Critical couplings of the Woods–Saxon well of radius 2, from Birman–Schwinger traces

In the continuum in three dimensions, H = −∇² − g v(r) (ħ = 1, mass ½), with v(r) = 1/(1 + e^(r − 2)). Bound states with ℓ = 0 appear at couplings g₁ < g₂ < …. Bound the first two from the sums Tₙ = Σⱼ gⱼ⁻ⁿ, then repeat for ℓ = 1 and for ℓ = 2.

Bounds are rounded outwards (lower ones down, upper ones up). Percentages come from the printed numbers.

At zero energy the radial function is f, with f″ + 2f′/r = −g v f and f(0) = 1. It decays when the Jost function D(g) = f(∞) vanishes. Expanding f = Σ(−g)ⁿfₙ gives f₀ = 1 and fₙ₊₁(r) = ∫₀^r s v(s) [1 − s/r] fₙ(s) ds, and these nested integrals were enclosed with piecewise Taylor polynomials in 0.3 s. With D = Σ(−g)ⁿdₙ:

d₁ = ∫ r v dr ≈ 3.513922
d₂ ≈ 2.746661, d₃ ≈ 0.9300823, d₄ ≈ 0.1754440, d₅ ≈ 0.02108072

Decimals are shown rounded, and later steps use unrounded values. D is the determinant Π(1 − g/gⱼ) of a positive kernel, so T₁ = d₁, T₂ = d₁T₁ − 2d₂, and so on by Newton's identities:

T₂ ≈ 12.347645 − 5.493322 ≈ 6.854323
T₃ ≈ 24.08555 − 9.651551 + 2.790247 ≈ 17.22425
T₄ ≈ 60.52466 − 18.82650 + 3.268236 − 0.7017759 ≈ 44.26462
T₅ ≈ 114.0972

Positivity means Tₙ^(−1/n) < g₁ < Tₙ₋₁/Tₙ. By Bonferroni's inequalities, the first zero of D cut off at order n is a lower bound for odd n and an upper one for even n. A validated node count gives 0.38775134 < g₁ < 0.38775135, and brackets give each printed bound's relative error, from the middle of that interval.

n | Tₙ^(−1/n) | Tₙ₋₁/Tₙ | zero at order n
1 | 0.284 (27%) | none | 0.284 (27%)
2 | 0.3819 (1.5%) | 0.513 (32%) | 0.428 (10%)
3 | 0.38721 (0.14%) | 0.398 (2.6%) | 0.3856 (0.55%)
4 | 0.387691 (0.016%) | 0.3892 (0.37%) | 0.38786 (0.028%)
5 | 0.3877439 (0.0019%) | 0.38796 (0.054%) | 0.3877480 (0.00086%)

Four traces also define a 2×2 Ritz problem, (T₁ − gT₂)(T₃ − gT₄) = (T₂ − gT₃)², or g² − 5.569993g + 2.012547 = 0. Its roots G₁ ≈ 0.388403 and G₂ ≈ 5.1816 give g₁ ≤ 0.38841, 2.2 times closer than T₃/T₄, and g₂ ≤ 5.19. Taking G₂⁻⁴ ≈ 0.00139 out of T₄ raises that trace's bound from 0.3876910 to g₁ ≥ 0.3876941, which removes 5.1% of its error. Taking G₁⁻² ≈ 6.6288 out of T₂ gives g₂ ≥ 2.10, which is 15% below the node count's g₂ ≈ 2.4722.

For ℓ = 1, the kernel is [1 − (s/r)³]/3:
d₁ = ∫ r v dr/3 ≈ 1.171307
d₂ ≈ 0.4985541, d₃ ≈ 0.1108153, d₄ ≈ 0.01516287
T₂ ≈ 1.3719605 − 0.9971081 ≈ 0.3748524
T₃ ≈ 0.43906734 − 0.58395996 + 0.33244603 ≈ 0.1875534
T₄ ≈ 0.2196827 − 0.1868842 + 0.1297988 − 0.06065147 ≈ 0.1019458
Then g² − 16.16174g + 26.05637 = 0, so 1.7698 ≤ g₁ ≤ 1.817 and, from T₂, 3.73 ≤ g₂ ≤ 14.35.

For ℓ = 2, the kernel is [1 − (s/r)⁵]/5:
d₁ = ∫ r v dr/5 ≈ 0.7027843
d₂ ≈ 0.2033830, d₃ ≈ 0.03324198, d₄ ≈ 0.003527604
T₂ ≈ 0.49390580 − 0.40676605 ≈ 0.08713975
T₃ ≈ 0.06124045 − 0.1429344 + 0.09972595 ≈ 0.01803200
T₄ ≈ 0.012672605 − 0.017722745 + 0.023361944 − 0.014110416 ≈ 0.004201388
Then g² − 33.72889g + 124.0208 = 0, so 3.928 ≤ g₁ ≤ 4.20 and, from T₃, 6.04 ≤ g₂ ≤ 29.6.

In these two cases node counts give g₁ ≈ 1.7774 and 3.9857, and g₂ ≈ 4.9912 and 8.3219, so g₂/g₁ goes from 6.38 to 2.81 and 2.09. Bargmann's 1/T₁ now falls short of g₁ by 52% and 64%, and T₂^(−1/2) by 8.1% and 15%. These intervals don't order the second ℓ = 0 level and the first ℓ = 2 level, which the node count puts at g ≈ 2.4722 and 3.9857.